Weighted Anderson clusters for the spin-1 Heisenberg tetramerized chain

Each cell n ∈ ℤ has spins aₙ, bₙ, cₙ and dₙ of length 1 (ħ = 1), and

H = Σₙ [aₙ·bₙ + bₙ·cₙ + cₙ·dₙ + 0.5 dₙ·aₙ₊₁].

Bound the ground-state energy per cell, e, by sharing each coupling among its copies in a finite cluster, equally and then optimally.

Gaps and percentage ranges come from the printed, rounded bounds, and the ranges are rounded outwards (lower ends down, upper ends up).

If the translates of K add up to H, then e is at least K's lowest level. All bounds are verified and rounded outwards. On the consecutive sites a₁, b₁, c₁, d₁, a₂, b₂ (written a₁…b₂), equal shares give

K = (1/2) (a₁·b₁ + a₂·b₂ + d₁·a₂) + b₁·c₁ + c₁·d₁.

The lowest sectors of K begin at −5.1112 for total spin 0 (15 multiplets), −4.934 for 1 (36), −4.320 for 2 (40) and −3.343 for 3 (29). So e ≥ −5.112.

The lowest multiplet has ⟨a₁·b₁⟩ = −1.56 and ⟨a₂·b₂⟩ = −1.73. To first order, moving part of a positive coupling to a copy with a higher mean raises the level. Optimizing and rounding gives

K = 0.9 a₁·b₁ + 0.1 a₂·b₂ + b₁·c₁ + c₁·d₁ + 0.5 d₁·a₂.

The lowest sectors of K begin at −5.0803 for total spin 0, −5.013 for 1, −4.849 for 2 and −3.848 for 3. So e ≥ −5.081.

Matrix-product states of bond dimension χ give e ≤ −4.749 (χ = 2), −4.874 (χ = 4), −4.942 (χ = 8) and −4.945 (χ = 16 to 48). For 8 of the 16 clusters tried, picked by their results, the table has the lower bound with equal shares, that level's total spin, and the bound with optimized shares. A gap is the distance to −4.945 as a fraction of |e| ≈ 4.945.

cluster | spins | states | equal shares | total spin | gap | optimized | gap | time
a₁…a₂ | 5 | 243 | −5.085 | 1 | 2.8% | −5.085 | 2.8% | 0.01 s
b₁…b₂ | 5 | 243 | −5.250 | 1 | 6.2% | −5.250 | 6.2% | 0.01 s
c₁…c₂ | 5 | 243 | −5.250 | 1 | 6.2% | −5.250 | 6.2% | 0.01 s
d₁…d₂ | 5 | 243 | −5.085 | 1 | 2.8% | −5.085 | 2.8% | 0.01 s
d₁…a₃ | 6 | 729 | −5.061 | 0 | 2.3% | −5.061 | 2.3% | 0.02 s
c₁…a₃ | 7 | 2187 | −5.112 | 1 | 3.4% | −5.010 | 1.3% | 0.08 s
b₁…a₃ | 8 | 6561 | −5.122 | 0 | 3.6% | −5.010 | 1.3% | 0.2 s
a₁…a₃ | 9 | 19683 | −5.020 | 1 | 1.5% | −4.980 | 0.71% | 0.9 s

So −4.980 ≤ e ≤ −4.945. The lower bound comes from the row a₁…a₃, whose shares are listed below. Optimized, c₁…a₃ already beats the −5.020 of nine spins with equal shares. The cluster b₁…b₂, which cuts a₁·b₁ on the left and b₂·c₂ on the right, leaves an optimized gap of 0.305, which is 2.2 times the 0.140 of a₁…a₂, which cuts d₀·a₁ on the left and a₂·b₂ on the right. On c₁…a₃ optimizing gains 0.102. With the rest kept equal, reweighting cₙ·dₙ alone recovers 96% of the unrounded gain; dₙ·aₙ₊₁ alone, 49% (separate gains need not add up).

On a₁…a₃, the rounded shares below, listed from left to right, prove e ≥ −4.980. At the optimum, some state of the lowest level gives all copies of a term one mean. The means are uncertified.

term | copies' means at equal shares | new shares | common mean at the optimum | trial state
aₙ·bₙ | −1.67, −1.52 | 0.2, 0.8 | −1.545 | −1.506
bₙ·cₙ | −1.23, −1.33 | 0.36, 0.64 | −1.311 | −1.333
cₙ·dₙ | −1.57, −1.48 | 0.54, 0.46 | −1.533 | −1.506
dₙ·aₙ₊₁ | −1.08, −1.40 | 0.41, 0.09 | −1.181 | −1.201

The classical energy is −3.5, so fluctuations deepen it by 41.2 to 42.3%. Linear spin-wave theory gives −4.8186, above [−4.980, −4.945].

With coupling J on dₙ·aₙ₊₁, the cluster a₁…b₂ has these rounded best shares. The upper bounds use χ ≤ 16.

J | equal-share bound | shares of aₙ·bₙ | e ≥ | e ≤
0.25 | −4.880 | 1, 0 | −4.783 | −4.712
0.75 | −5.419 | 0.7, 0.3 | −5.414 | −5.263
1 | −5.765 | 0.5, 0.5 | −5.765 | −5.605
1.5 | −6.523 | 0.25, 0.75 | −6.511 | −6.334